Cutting the cation of [16]annulene into fragments: lower bounds in the Hubbard model

The neutral parent is C₁₆H₁₆, with the SMILES C1=CC=CC=CC=CC=CC=CC=CC=C1. Its 16 carbons, numbered in that order, have one π orbital each, and the 16 bonds are 1–2–…–16 and 1–16. The Hamiltonian is H = −t Σ hᵢⱼ + U Σ nᵢ↑nᵢ↓, where hᵢⱼ = Σσ (c†ᵢσ cⱼσ + h.c.) hops along a bond. Here t = 1 and U = 2, so energies are in units of t.

We bound E₀, the lowest energy of this finite lattice model with 15 π electrons, using interacting pieces of at most four atoms.

Bounds are rounded outwards (lower ones down, upper ones up, after a tiny safety margin that can shift even round values), unless marked “about”. Gaps and percentages come from the printed numbers.

From above, the best determinant found gives −13.192 and a matrix-product state of bond dimension 200 gives E₀ ≤ −14.189, with a hopping energy of −19.0. For a lower bound, put xᵢ = nᵢ − 1 and qᵢ = xᵢ²/2. Since Σxᵢ = −1, the on-site terms equal 2Σqᵢ − 1, and any multiple μ(Σxᵢ + 1) can be subtracted. If H is cut into pieces, E₀ is at least the sum of their lowest eigenvalues, each taken over all electron numbers N and spins S (Anderson's bound).

Start with the bonds. Each term is shared equally among those of the 16 pieces that contain it. Here μ = −2.4, which leaves a constant of 1.4. Like pieces share a row.

piece | how many | N, S | energy ≥
−h₁₂ + q₁ + q₂ + 1.2(x₁ + x₂) | 16 | 1, 1/2 | −1.701

So E₀ ≥ 1.4 − 16×1.701 = −25.816.

The next table tunes the shares, then adds a free-electron piece that spans the whole graph (its minimum is −Σ|one-electron levels|), and then lets overlapping pieces trade terms Sᵢ·Sⱼ, xᵢxⱼ and longer hops that cancel in the sum. Each entry has its own tuned μ.

pieces | how many | atoms in each | equal | tuned | free piece | trades | gap/hopping energy | seconds
bonds | 16 | 2 | −23.87 | −23.87 | −18.45 | −18.45 | 22% | 0.3
stars (an atom and its neighbours) | 16 | 3 | −17.31 | −16.86 | −16.52 | −16.19 | 11% | 0.4
connected sets of four | 16 | 4 | −17.12 | −16.16 | −15.98 | −15.16 | 5.1% | 0.7

For the connected sets of four, the three steps remove 33%, 6% and 28% of the equal shares' gap. Without the free piece, the tuned bonds do worse than simply dropping U, which gives about −20.11.

Here is a whole certificate on the connected sets of four, with the shares from the column “trades” rounded. Here μ = −0.19, which leaves a constant of −0.81. Copies are images under the symmetries of H. A piece's slack is its mean in the symmetry-averaged trial state less its bound.

piece | copies | N, S | energy ≥ | slack
−0.28(h₁₂ + h₃₄) − 0.1h₁₄ − 0.34h₂₃ − 0.02(q₁ + q₄) + 1.02(q₂ + q₃) − 0.01(x₁ + x₄) + 0.11(x₂ + x₃) − 0.12(x₁x₂ + x₃x₄) + 0.24x₂x₃ − 0.07(S₁·S₂ + S₃·S₄) + 0.14S₂·S₃ | 16 | 2, 0 | −0.737 | 0.052
−0.1(h₁₂ + h₁,₁₆ + h₂₃ + h₃₄ + h₄₅ + h₅₆ + h₆₇ + h₇₈ + h₈₉ + h₉,₁₀ + h₁₀,₁₁ + h₁₁,₁₂ + h₁₂,₁₃ + h₁₃,₁₄ + h₁₄,₁₅ + h₁₅,₁₆) + 0.1(h₁₄ + h₁,₁₄ + h₂₅ + h₂,₁₅ + h₃₆ + h₃,₁₆ + h₄₇ + h₅₈ + h₆₉ + h₇,₁₀ + h₈,₁₁ + h₉,₁₂ + h₁₀,₁₃ + h₁₁,₁₄ + h₁₂,₁₅ + h₁₃,₁₆) − 0.01(x₁ + x₂ + x₃ + x₄ + x₅ + x₆ + x₇ + x₈ + x₉ + x₁₀ + x₁₁ + x₁₂ + x₁₃ + x₁₄ + x₁₅ + x₁₆) | 1 | free | −2.650 | 0.225

So E₀ ≥ −0.81 − 16×0.737 − 2.650 = −15.252. The slacks of all copies add up to 1.057, which is this certificate's gap up to rounding, and 79% of that lies in the piece on {1, 2, 3, 4} and its images. The best entry in the table of all the cuts gives −15.16 ≤ E₀ ≤ −14.189.